Is there a gap in a four-state chain with the moves 11 ↔ 22, 12 ↔ 23 and 20 ↔ 33?

Each site of an infinite chain has the states |0⟩, |1⟩, |2⟩, |3⟩, and H = Σhᵢ, where hᵢ acts on 2 consecutive sites as P₁ + P₂ + P₃ + P₄, with orthogonal projectors on
P₁: 2|11⟩ − |22⟩
P₂: 2|12⟩ + 3|23⟩
P₃: |20⟩ − 2|33⟩
P₄: the span of |01⟩, |03⟩, |31⟩
Bound Δ, the infimum of the positive spectrum over all finite defects and domain walls between zero-energy states.

All bounds are rounded outwards (lower ones down, upper ones up). The percentage width comes from the printed bounds, as does the percentage after “at least”, which is rounded down.

Up to period 3, the repeating patterns on which no term acts are 0, 021 and 132.

Upper bounds. H maps a finite defect in such patterns only to other shapes and positions of it, and any positive level among these is at least Δ. A search of hundreds of defects for low levels gave these examples:
- …000 102 000… and …000 1033 000… form a closed class, which stays in place. On it 5H = [[6,−2], [−2,14]]. Here the lowest level is (10 − 2√5)/5 ≤ 1.106.
- …000 2 000… and …000 33 000… form a closed class, which stays in place. On it 5H = [[1,−2], [−2,9]]. Here the lowest level is (5 − 2√5)/5 ≤ 0.1056.
- …000 113 000…, …000 223 000…, …000 212 000… and …000 2133 000… form a closed class, which stays in place. On it 65H = [[117,−26,0,0], [−26,58,30,0], [0,30,33,−26], [0,0,−26,52]]. Here the lowest level is at most 0.0263098, a root of 325x⁴ − 1300x³ + 1625x² − 650x + 16.

On 3 sites, h₁+h₂ splits the strings on which it acts into connected classes. Those with the lowest nonzero levels are:
011 022 (and 2 more with this spectrum): [[9,−2], [−2,1]]/5, characteristic polynomial 5x² − 10x + 1, eigenvalues (5 − 2√5)/5, (5 + 2√5)/5
012 023 (and 1 more with this spectrum): [[17,6], [6,9]]/13, characteristic polynomial 13x² − 26x + 9, eigenvalues (13 − 2√13)/13, (13 + 2√13)/13
110 112 123 211 220 222 233: [[52,0,0,0,−26,0,0], [0,72,30,0,0,−26,0], [0,30,65,0,0,0,30], [0,0,0,52,0,−26,0], [−26,0,0,0,26,0,−26], [0,−26,0,−26,0,26,0], [0,0,30,0,−26,0,97]]/65, eigenvalues 0, 0.0612, 0.542, 0.957, 1.04, …
111 122 221 232: [[104,−26,−26,0], [−26,33,0,30], [−26,0,13,0], [0,30,0,45]]/65, characteristic polynomial x(x − 1)(325x² − 650x + 97), eigenvalues 0, (65 − 2√741)/65, 1, (65 + 2√741)/65
113 212 223: [[52,0,−26], [0,20,30], [−26,30,58]]/65, characteristic polynomial x(65x² − 130x + 56), eigenvalues 0, (65 − 3√65)/65, (65 + 3√65)/65
121 231: [[4,6], [6,22]]/13, characteristic polynomial 13x² − 26x + 4, eigenvalues (13 − 3√13)/13, (13 + 3√13)/13
203 320 333: [[6,0,−2], [0,1,−2], [−2,−2,8]]/5, characteristic polynomial (x − 1)(25x² − 50x + 4), eigenvalues (5 − √21)/5, 1, (5 + √21)/5

Lower bounds. Let εₘ be the least nonzero level of m consecutive terms with open ends. Terms more than 1 apart commute, so their products are ≥ 0, and ‖h‖ ≤ 1. Squaring the block and adding its translates, as Knabe did, then gives Δ ≥ (mεₘ − 1)/(m − 1), which no length below makes positive. More flexibly, a semidefinite program makes Σᵢⱼhᵢhⱼ/(m − |i − j|) − γΣhᵢ/m + Y⊗1 − 1⊗Y ≥ 0 on the block, where Y acts on the excited states of m − 1 terms, within each class of strings that they connect. Over all translates Y cancels and only distant products are missing, so H² ≥ γH and Δ ≥ γ.
m | largest matrix | εₘ ≥ | in the class of | unknowns in Y | γ | seconds
2 | 7 | 0.0612 | 110 | 6 | fails (≈ −0.82) | 0.03
3 | 21 | 0.0115 | 1101 | 76 | fails (≈ −0.18) | 0.1
4 | 69 | 0.00718 | 11000 | 756 | fails (≈ −0.0093) | 0.8
5 | 243 | 0.0146 | 110000 | 8017 | 0.0263096 | 90

What mattered at m = 5. Each version of that inequality is limited by a worst block state (uncertified), whose products at distance 0, 1, … add up to about the best γ, in units of its energy. With Y = 0 it has 19, 45, 31, 5, <1% of its energy on successive terms (averaged over degenerate states), whereas Y forces equal shares.
version | % of its energy in the leading parts of h | products by distance | γ
Y = 0 | P₁: 49, P₄: 42, P₂: 8, P₃: 1 | 1.000, −1.217, ≈0, ≈0, ≈0 | none
no products beyond distance 1 | P₁: 39, P₂: 30, P₄: 26, P₃: 5 | 1.000, −1.265 | none
full | P₁: 49, P₄: 42, P₂: 8, P₃: 1 | 1.0000, −0.9737, ≈0, ≈0, ≈0 | 0.0263096

So 0.0263096 ≤ Δ ≤ 0.0263098, a width of under 0.001% of the upper bound. The level ε₅ ≤ 0.0147, with 10, 29, 35, 21, 5% of its energy on successive terms, lies at least 44% below Δ: the ends put it inside the bulk gap.